Bosons with frustrated hopping on the zigzag chain at filling 1/2

Each site of the infinite zigzag chain (short bonds join i to i + 1, and long bonds i to i + 2) holds any number of bosons, n = b†b. A site has 2 short bonds and 2 long bonds.
H = Σ_short K_ij + ¼ Σ_long K_ij + Σ u_i, with K_ij = b_i†b_j + h.c. and u = 8n(n − 1).
Bound e, the lowest energy per site at mean density ⟨n⟩ = 1/2.

Bounds and percentage ranges are rounded outwards (lower ends down, upper ends up). Gaps and other percentages come from the printed numbers.

Anderson's bound writes H as a sum of overlapping cluster Hamiltonians h, each at least its lowest level. Single bonds need no chemical potential here. Each h conserves N = Σ n, so small N can be diagonalized (levels at or near the minimum are rounded down, to certified floors). For the tail of large N, h is bounded by a sum of one-site floors, since ±K_ij ≤ n_i + n_j.
A short bond has h = K₁₂ + 0.4(u₁ + u₂). On |0, 2⟩, |1, 1⟩, |2, 0⟩ it is [6.4, √2, 0; √2, 0, √2; 0, √2, 6.4]. For N = 0…2 the lowest levels are 0, −1.0001, −0.574. For whole n the floor is 3.2n² − 4.2n ≥ 5n − 6 on each end, so h ≥ 5N − 12, which is at least 3 from N = 3 on.
A long bond has 1/4 times the h of a short bond.
So e ≥ −1.0001 − 0.2501 ≥ −1.251.

For the star of bonds around a site, let h be 0.53u + 0.29n at the centre, plus the mean of 0.38u + 0.24n + K over its 2 short neighbours, plus the mean of 0.09u + 0.04n + 0.25K over its 2 long neighbours. For N = 0…7 the lowest levels are 0, −0.533, −0.6223, −0.621, −0.531, −0.031, 0.684, 1.517. For whole n the floor is 4.24n² − 5.2n ≥ n − 1.96 on the centre, 1.52n² − 1.9n ≥ n − 1.38 on each of 2 tips and 0.36n² − 0.465n ≥ n − 1.49 on each of 2 tips, so h ≥ N − 7.7, which is at least 0.3 from N = 8 on. The stars add up to H with u replaced by u + 0.57n, so e ≥ −0.285 − 0.6223 ≥ −0.908.

Trial states bound e from above. The best Gutzwiller product of one-site states that was found has probabilities P(0), P(1), … ≈ 0.502, 0.496, 0.002, <0.001, … with |⟨b⟩| = 0.55; its phases are optimized over a 2-site cell. From its unrounded amplitudes, on-site energy 0.0372 and hopping −0.4486 give e ≤ −0.411. Products of clusters of 2 sites, holding 1/2 of the short bonds, give −0.507. Matrix-product states of bond dimension 2, 4, 8 and 12 give −0.559, −0.571, −0.573 and −0.573.

In the table, a cluster's bonds first have equal weights within a class, each with its share of its ends. Then each u, n and bond gets its own weight. The chemical potential is optimized for every entry. Sectors up to the listed N are certified one by one. A star's rim is the bonds among its tips. Gaps from the reweighted bounds to −0.573 are relative to T = 0.597, the size of the hopping energy in the matrix-product state.
clusters | sites | N ≤ | states in the largest sector | e ≥ (equal) | e ≥ (reweighted) | gap | seconds
bonds | 2, 2 | 24 | 25 | −1.251 | −1.251 | 114% | 0.2
pairs of adjacent bonds of one class | 3, 3 | 5 | 21 | −0.969 | −0.969 | 66% | 0.1
triangles | 3 | 5 | 21 | −0.625 | −0.610 | 6.2% | 0.08
two triangles on one bond | 4 | 8 | 165 | −0.686 | −0.610 | 6.2% | 0.3
stars | 5 | 8 | 495 | −0.909 | −0.907 | 56% | 0.5
stars with their rims | 5 | 8 | 495 | −0.620 | −0.591 | 3.0% | 0.6
6 consecutive sites | 6 | 9 | 2002 | −0.636 | −0.591 | 3.0% | 4

Once averaged over the lattice's symmetries, a state has the same ⟨n⟩, ⟨u⟩ and ⟨K⟩ throughout each class, and reweighting exploits that. The optimum of the equally weighted 6 consecutive sites has these uncertified averages:
part | averages | its best share of the class's u or K
α: 2 sites of degree 2 | ⟨n⟩ = 0.50, ⟨u⟩ = 0.0002 | 0.04
β: 2 sites of degree 3 | ⟨n⟩ = 0.50, ⟨u⟩ = 0.024 | 0.32
γ: 2 sites of degree 4 | ⟨n⟩ = 0.50, ⟨u⟩ = 0.016 | 0.64
2 short bonds α–β | ⟨K⟩ = −0.97 | 0.16
2 long bonds α–γ | ⟨K⟩ = 0.30 | 0.30
2 short bonds β–γ | ⟨K⟩ = −0.38 | 0.50
2 long bonds β–γ | ⟨K⟩ = 0.29 | 0.70
1 short bond γ–γ | ⟨K⟩ = −0.93 | 0.34
After reweighting, ⟨u⟩ = 0.017 to 0.021 on sites, ⟨K⟩ = −0.72 on short bonds and ⟨K⟩ = 0.44 on long bonds. Leaving the weights of n, of u or of the bonds unoptimized gives −0.592, −0.595 or −0.633. With all weights free, also making equivalent sites agree on every P(n) up to n = 4 adds nothing visible. Thus −0.591 ≤ e ≤ −0.573, and the Gutzwiller bound is too high by 27% to 31% of T.

With the hopping scaled by s, using reweighted 6 consecutive sites:
s | e ≥ | Gutzwiller e ≤ | its largest |⟨b⟩|
1/4 | −0.144 | −0.095 | 0.51
1/2 | −0.290 | −0.196 | 0.52
3/4 | −0.440 | −0.301 | 0.54
5/4 | −0.745 (limited by the tail) | −0.525 | 0.56
3/2 | −0.902 (limited by the tail) | −0.644 | 0.57
2 | −1.221 (limited by the tail) | −0.896 | 0.59
As e is concave in s, the true hopping energy at s = 1 is at least (−1.221 + 0.573)/1 = −0.648 and at most (−0.573 + 0.144)/0.75 = −0.572.